Building the Kantorovich potential of five electrons on 9 sites of a face-centred cubic lattice

A finite lattice model has five electrons, at most one per site. With coordinates in units of 1/√2, the sites are A (1,1,0), B (0,2,0), C (1,0,1), D (0,1,1), E (2,1,1), F (1,2,1), G (0,0,2), H (0,2,2), J (0,1,3). The softened Coulomb pair energy 180/(r + 1) is rounded to w = 90, 75, 66, 60, 56 at squared distances r² = 1, 2, 3, 4, 5. The mean occupations are ρ = A 0.6, B 0.3, C 0.3, D 0.4, E 0.8, F 0.2, G 0.7, H 0.8, J 0.9. A plan is a mixture of configurations (lists of occupied sites) with these means, and V is the least mean repulsion of any plan. No quantum state with these occupations has less.

The pair energies are
   B  C  D  E  F  G  H  J
A 90 90 90 90 90 66 66 56
B    66 90 66 90 60 75 56
C       90 90 75 90 66 66
D          75 90 90 90 75
E             90 66 66 60
F                66 90 66
G                   75 90
H                      90

Given any potential u on the sites, call a configuration's repulsion minus its sum of u its net energy. If c is the lowest of the 126 net energies, averaging gives V ≥ c + Σ u_i ρ_i. Start from u = 0. The lowest configuration is ABEGJ, so V ≥ c = 90 + 90 + 66 + 56 + 66 + 60 + 56 + 66 + 60 + 90 = 700.

If every lowest configuration has at most k electrons in a set S, but ρ(S) > k, raising u on S by δ gains δ(ρ(S) − k), until a fuller configuration ties. Each step scans many sets for an S with a large gain. It lists the configurations that are lowest, then one that ties with them soonest and its present net energy. A site written twice counts double, and is raised by 2δ.
1. S = ACDFGH has ρ = 3 but gets 2 from ABEGJ. ABEGH has 3 there, at 720, so δ = 20. Now u = (20, 0, 20, 20, 0, 20, 20, 20, 0), c = 660, V ≥ 720.
2. S = D has ρ = 0.4 but gets none from ABEGH, ABEGJ, BCEGH. BDEGJ has 1 there, at 728 − 20 − 20 = 688, so δ = 28. Now u = (20, 0, 20, 48, 0, 20, 20, 20, 0), c = 660, V ≥ 731.2.
3. S = ADEFHJ has ρ = 3.7 but gets at most 3 from ABEGH, ABEGJ, BCEGH, BDEGJ. ADEHJ has 5 there, at 758 − 20 − 48 − 20 = 670, so δ = 10/2 = 5. Now u = (25, 0, 20, 53, 5, 25, 20, 25, 5), c = 645, V ≥ 734.7.
4. S = CDFGHJ has ρ = 3.3 but gets at most 3 from ABEGH, ABEGJ, ADEHJ, AEGHJ, BDEGJ. ACDHJ has 4 there, at 779 − 25 − 20 − 53 − 25 − 5 = 651, so δ = 6. Now u = (25, 0, 26, 59, 5, 31, 26, 31, 11), c = 627, V ≥ 736.5.
5. S = CDEFGHJ has ρ = 4.1 but gets 4 from ACDHJ, ADEHJ, ADFGJ, AEGHJ, BDEGJ. CDEHJ has 5 there, at 768 − 26 − 59 − 5 − 31 − 11 = 636, so δ = 9. Now u = (25, 0, 35, 68, 14, 40, 35, 40, 20), c = 591, V ≥ 737.4.
6. S = BFH has ρ = 1.3 but gets 1 from ACDHJ, ADEHJ, ADFGJ, AEGHJ, BDEGJ, CDEHJ, DEFGJ. BCEHJ has 2 there, at 701 − 35 − 14 − 40 − 20 = 592, so δ = 1. Now u = (25, 1, 35, 68, 14, 41, 35, 41, 20), c = 590, V ≥ 737.7.
7. S = ABCDEFGH has ρ = 4.1 but gets 4 from ACDHJ, ADEHJ, ADFGJ, AEGHJ, BCEHJ, BDEGJ, CDEHJ, DEFGJ. ADEGH has 5 there, at 774 − 25 − 68 − 14 − 35 − 41 = 591, so δ = 1. Now u = (26, 2, 36, 69, 15, 42, 36, 42, 20), c = 586, V ≥ 737.8.
8. S = BDFGHHJ has ρ = 4.1 but gets 4 from ACDHJ, ADEGH, ADEHJ, ADFGJ, AEGHJ, BCEHJ, BDEGJ, CDEHJ, DEFGJ. AFGHJ has 5 there, at 755 − 26 − 42 − 36 − 42 − 20 = 589, so δ = 3. Now u = (26, 5, 36, 72, 15, 45, 39, 48, 23), c = 574, V ≥ 738.1.

The lowest configurations can now be mixed into ρ, and such a plan attains the bound:
probability | configuration | repulsion | sum of u
0.3 | AEGHJ | 90 + 66 + 66 + 56 + 66 + 66 + 60 + 75 + 90 + 90 = 725 | 151
0.2 | BCEHJ | 66 + 66 + 75 + 56 + 90 + 66 + 66 + 66 + 60 + 90 = 701 | 127
0.1 | ADEGH | 90 + 90 + 66 + 66 + 75 + 90 + 90 + 66 + 66 + 75 = 774 | 200
0.1 | ADFGJ | 90 + 90 + 66 + 56 + 90 + 90 + 75 + 66 + 66 + 90 = 779 | 205
0.1 | AFGHJ | 90 + 66 + 66 + 56 + 66 + 90 + 66 + 75 + 90 + 90 = 755 | 181
0.1 | BDEGJ | 90 + 66 + 60 + 56 + 75 + 90 + 75 + 66 + 60 + 90 = 728 | 154
0.1 | CDEHJ | 90 + 90 + 66 + 66 + 75 + 90 + 75 + 66 + 60 + 90 = 768 | 194
Hence V = 0.3·725 + 0.2·701 + 0.1·774 + 0.1·779 + 0.1·755 + 0.1·728 + 0.1·768 = 738.1, which is 80.72 below the mean field, Σ_{i<j} w_ij ρ_i ρ_j = 818.82. Relative to that 80.72, the gap was 47% initially, 8.5% after step 2, 2.0% after step 4, 0.50% after step 6 and 0.37% after step 7.

Other starting points would have given:
trial potential | u, rounded | lowest | V ≥ | gap
the Hartree potential Σ_{j≠i} w_ij ρ_j | 329, 333, 372, 389, 302, 389, 328, 322, 296 | BCDFJ | 622.5 | 143%
the Fermi–Amaldi potential, 4/5 of Σ_{j≠i} w_ij ρ_j | 264, 266, 298, 311, 241, 311, 262, 258, 237 | BCDFJ | 651.1 | 108%
the potential of ρ less the one unit of charge nearest the site (its own first) | 293, 270, 309, 335, 284, 317, 301, 304, 287 | BCFGJ | 727.3 | 13%